Exactly solvable pieces for the SU(3) Heisenberg model on a modulated face-centred cubic lattice, J = (1, 1, 1/2, 3/4)

SU(3) spins, each with three colours, sit on an infinite face-centred cubic lattice with a periodic pattern of couplings. Its 3D cell has four sites (A1, A2, B1, B2), and A2(1,0,0) is A2 shifted by (1,0,0) cells. Each cell's 24 bonds form four symmetry classes:
class 1, J₁ = 1: A1–A2, A1–A2(1,0,0), A1–A2(1,0,1), A1–A2(1,−1,1) (making a connected net)
class 2, J₂ = 1: A1–B2, A1–B2(0,−1,0), A1–B2(0,−1,1), A1–B2(1,−1,1), A2–B1, A2–B1(0,−1,0), A2–B1(0,0,−1), A2–B1(−1,0,−1) (making separate nets)
class 3, J₃ = 1/2: B1–B2, B1–B2(−1,0,0), B1–B2(0,0,1), B1–B2(0,−1,1) (making a connected net)
class 4, J₄ = 3/4: A1–B1, A1–B1(1,0,0), A1–B1(0,−1,0), A1–B1(1,−1,0), A2–B2, A2–B2(−1,0,0), A2–B2(0,−1,0), A2–B2(−1,−1,0) (making sheets)
H = Σ J Pᵢⱼ counts each bond once, and Pᵢⱼ swaps two sites' colours. Bound the ground-state energy per site, e.

Decimal bounds are rounded outwards (lower ones down, upper ones up). Gaps and percentages come from the printed numbers.

Let pₖ be the mean of ⟨P⟩ over class k. The classes have 1, 2, 1 and 2 bonds per site, so e = p₁ + 2p₂ + (1/2)p₃ + (3/2)p₄. An operator inequality on a small piece, averaged over its symmetry copies, constrains p₁, p₂, p₃ and p₄ in any state. Minimizing e under such constraints gives a lower bound. A piece's sites are numbered as listed. The sum C of all swaps within a set equals Σ (column − row) over the boxes of its Young diagram, which has at most three rows, and subsets' diagrams combine by the Littlewood–Richardson rule. Diagrams are given by row lengths, in the order of the C terms.

Single bonds allow −1 ≤ p₁, p₂, p₃, p₄ ≤ 1, so e ≥ −5, with the optimum p = (−1, −1, −1, −1).

Stars.
(a) On the eight-arm star {A1, B1, B2, B1(1,0,0), B1(0,−1,0), B2(0,−1,0), B1(1,−1,0), B2(0,−1,1), B2(1,−1,1)}, P₁₂+P₁₃+P₁₄+P₁₅+P₁₆+P₁₇+P₁₈+P₁₉ = C(1…9) − C(2…9) has minimum −2, at [4,4,1] [4,4] (C = 6, 8), [5,3,1] [5,3] (C = 8, 10), [6,2,1] [6,2] (C = 12, 14) and others, and next −1. Its bonds 1–3, 1–6, 1–8, 1–9 (class 2) and 1–2, 1–4, 1–5, 1–7 (class 4) give 4p₂ + 4p₄ ≥ −2, which the last optimum's −8 violates.
(b) The eight-arm star {B1, A2, B2, A2(0,1,0), A2(0,0,1), B2(−1,0,0), B2(0,0,1), A2(1,0,1), B2(0,−1,1)} has the levels of (a). Its bonds 1–2, 1–4, 1–5, 1–8 (class 2) and 1–3, 1–6, 1–7, 1–9 (class 3) give 4p₂ + 4p₃ ≥ −2, which the last optimum's −8 violates.
(c) On the twelve-arm star {A1, A2, B1, B2, A2(1,0,0), B1(1,0,0), B1(0,−1,0), B2(0,−1,0), A2(1,0,1), B1(1,−1,0), B2(0,−1,1), A2(1,−1,1), B2(1,−1,1)}, P₁₂+P₁₃+P₁₄+P₁₅+P₁₆+P₁₇+P₁₈+P₁₉+P₁,₁₀+P₁,₁₁+P₁,₁₂+P₁,₁₃ = C(1…13) − C(2…13) has minimum −2, at [6,6,1] [6,6] (C = 22, 24), [7,5,1] [7,5] (C = 24, 26), [8,4,1] [8,4] (C = 28, 30) and others, and next −1. Its four class-1, four class-2 and four class-4 bonds give 4p₁ + 4p₂ + 4p₄ ≥ −2, which the last optimum's −12 violates.
By (a), (b) and (c), e = (1/8)(4p₂ + 4p₄) + (1/8)(4p₂ + 4p₃) + (1/4)(4p₁ + 4p₂ + 4p₄) ≥ −1/4 − 1/4 − 1/2 = −1, now at p = (0, −1/2, 0, 0).

Simplices.
(d) On the tetrahedron {A1, A2, B1, B2}, P₁₂+P₁₃+P₁₄+P₂₃+P₂₄+P₃₄ = C(1…4) has minimum −2, at [2,1,1], and next 0, at [2,2]. Its bonds 1–2 (class 1), 1–4, 2–3 (class 2), 3–4 (class 3) and 1–3, 2–4 (class 4) give p₁ + 2p₂ + p₃ + 2p₄ ≥ −2, which the last optimum's −1 satisfies.
They gain nothing, as p = (0, −1/2, 0, 0) still satisfies all 3 inequalities kept for these pieces. The others are p₁ + p₂ + p₄ ≥ −3, from equal weights on the triangle {A1, A2, B1}; and p₂ + p₃ + p₄ ≥ −3, from equal weights on the triangle {A1, B1, B2}.

Complete multipartite pieces.
(e) On the square {A1, B2, A2, A2(1,0,0)} (opposite corners first), P₁₃+P₁₄+P₂₃+P₂₄ = C(1…4) − C(3,4) − C(1,2) has minimum −2, at [2,1,1] [2] [1,1] (C = −2, 1, −1) and [2,2] [2] [2] (C = 0, 1, 1), up to swapping like groups of sites, and next 0, for example at [2,1,1] [1,1] [1,1] (C = −2, −1, −1). Its bonds 1–3, 1–4 (class 1) and 2–3, 2–4 (class 4) give 2p₁ + 2p₄ ≥ −2, which the last optimum's 0 satisfies.
They gain nothing, as p = (0, −1/2, 0, 0) still satisfies all 23 inequalities kept for these pieces. The others aren't listed here.

Pieces with weighted inner bonds gain nothing, as p = (0, −1/2, 0, 0) still satisfies all 380 inequalities kept for these pieces, which aren't listed here.

Trial states give upper bounds.
A group of n sites, antisymmetrized in n colours, has P = −1 inside. Between groups of n and m sites with s colours in common, ⟨P⟩ = s/(nm).
Colour {A1, B1(1,0,0), B2(1,−1,1)} with 1,2,3, {A2, B1(0,0,−1), A1(−1,0,−1)} with 1,2,3, {B2, A1(0,1,−1), A2(1,1,0)} with 1,2,3 and {A2(0,0,1), B1(0,0,1), B2(−1,0,1)} with 1,2,3, and repeat by (1,0,0), (0,2,−1) and (0,1,1). Then p₁ = (2 × (−1) + 10 × 1/3)/12 = 1/9, p₂ = (4 × (−1) + 20 × 1/3)/24 = 1/9, p₃ = (2 × (−1) + 10 × 1/3)/12 = 1/9 and p₄ = (4 × (−1) + 20 × 1/3)/24 = 1/9, so e ≤ 5/9 < 0.5556.
Random colours have e = 5/3, and the trial state gains 10/9 on that.

Each row keeps the pieces above it, except in the last column. Gaps run from the exact fractions above to the 5/9 of the trial state, relative to that gain.
pieces added | inequalities kept for these pieces (the strongest for each left side) | e ≥ | gap | e ≥ from these and single bonds
single bonds | 8 | −5.0000 | 500% | −5.0000
stars | 37 | −1.0000 | 140% | −1.0000
simplices | 3 | −1.0000 | 140% | −2.5000
complete multipartite pieces | 23 | −1.0000 | 140% | −1.7500
pieces with weighted inner bonds | 380 | −1.0000 | 140% | −1.5334
The last column also rests on:
  p₁ + 4p₂ + 4p₄ ≥ −3, from equal weights on the complete multipartite graph of 1 + 1 + 4 sites {A1, A2, B1, B2, B1(0,−1,0), B2(0,−1,0)}
  2p₁ + 4p₂ + 2p₃ + p₄ ≥ −3, from equal weights on the complete multipartite graph of 1 + 1 + 4 sites {A1, B1, A2, B2, A2(1,0,1), B2(0,−1,1)}
  2p₁ + 5p₂ + p₄ ≥ −4, from weights 2 (3–4, 3–5) and 1 (1–2, 1–3, 1–4, 1–5) on the 5-site piece {A1, B2, B1, A2, A2(1,0,1)}
  4p₁ + 6p₂ + 2p₃ + p₄ ≥ −5, from weights 2 (1–3, 1–4, 1–5, 2–3, 2–4, 2–5) and 1 (1–2) on the 5-site piece {A1, B1, A2, B2, A2(1,0,1)}
  3p₁ + 8p₂ + 2p₃ + 5p₄ ≥ −6, from weights 3 (1–2, 1–3, 1–4, 1–5) and 2 (3–4, 3–5, 4–5) on the 5-site piece {A1, B2(1,−1,1), A2, B1, B2}
  4p₁ + 8p₂ + 2p₃ + 8p₄ ≥ −6, from weights 4 (1–2), 2 (1–3, 1–4, 1–5, 1–6, 2–3, 2–4, 2–5, 2–6) and 1 (3–4, 5–6) on the 6-site piece {A1, A2, B1, B2, B1(0,−1,0), B2(0,−1,0)}
  for simplices, e = (1/4)p₁ + (1/2)p₂ + (1/4)(−p₃) + (3/4)(p₁ + 2p₂ + p₃ + 2p₄) ≥ −1/4 − 1/2 − 1/4 − 3/2 = −5/2
  for complete multipartite pieces, e = (1/8)(2p₁ + 2p₄) + (1/4)(p₁ + 4p₂ + 4p₄) + (1/4)(2p₁ + 4p₂ + 2p₃ + p₄) ≥ −1/4 − 3/4 − 3/4 = −7/4
  for pieces with weighted inner bonds, e = (1/45)(2p₁ + 5p₂ + p₄) + (1/18)(4p₁ + 6p₂ + 2p₃ + p₄) + (2/45)(3p₁ + 8p₂ + 2p₃ + 5p₄) + (3/20)(4p₁ + 8p₂ + 2p₃ + 8p₄) ≥ −4/45 − 5/18 − 4/15 − 9/10 = −23/15
Of the inequalities kept in all rows together, 430 aren't printed above, as no bound in the table needs them.

So −1.0000 ≤ e ≤ 0.5556. The trial state leaves slack 26/9 in (a), 26/9 in (b) and 10/3 in (c). Multiplied by 1/8, 1/8 and 1/4, that is 23%, 23% and 54% of the gap of 14/9.

With unweighted pieces alone, the bound depends on the number of colours as follows:
colours | inequalities that decide | e ≥
2 | 4p₂ ≥ −1 (four-arm star); p₁ + p₂ + p₄ ≥ 0 (triangle); p₂ + p₃ + p₄ ≥ 0 (triangle) | −1/8
3 | 4p₂ + 4p₄ ≥ −2 (eight-arm star); 4p₂ + 4p₃ ≥ −2 (eight-arm star); 4p₁ + 4p₂ + 4p₄ ≥ −2 (twelve-arm star) | −1
4 | 4p₂ + 4p₄ ≥ −3 (eight-arm star); 4p₂ + 4p₃ ≥ −3 (eight-arm star); 4p₁ + 4p₂ + 4p₄ ≥ −3 (twelve-arm star) | −3/2
5 | 4p₂ + 4p₄ ≥ −4 (eight-arm star); 4p₂ + 4p₃ ≥ −4 (eight-arm star); 4p₁ + 4p₂ + 4p₄ ≥ −4 (twelve-arm star) | −2
6 | p₂ ≥ −1 (bond); 4p₁ + 4p₂ + 4p₄ ≥ −5 (twelve-arm star); 4p₂ + 4p₃ + 4p₄ ≥ −5 (twelve-arm star) | −19/8
8 | p₂ ≥ −1 (bond); 4p₁ + 4p₂ + 4p₄ ≥ −7 (twelve-arm star); 4p₂ + 4p₃ + 4p₄ ≥ −7 (twelve-arm star) | −25/8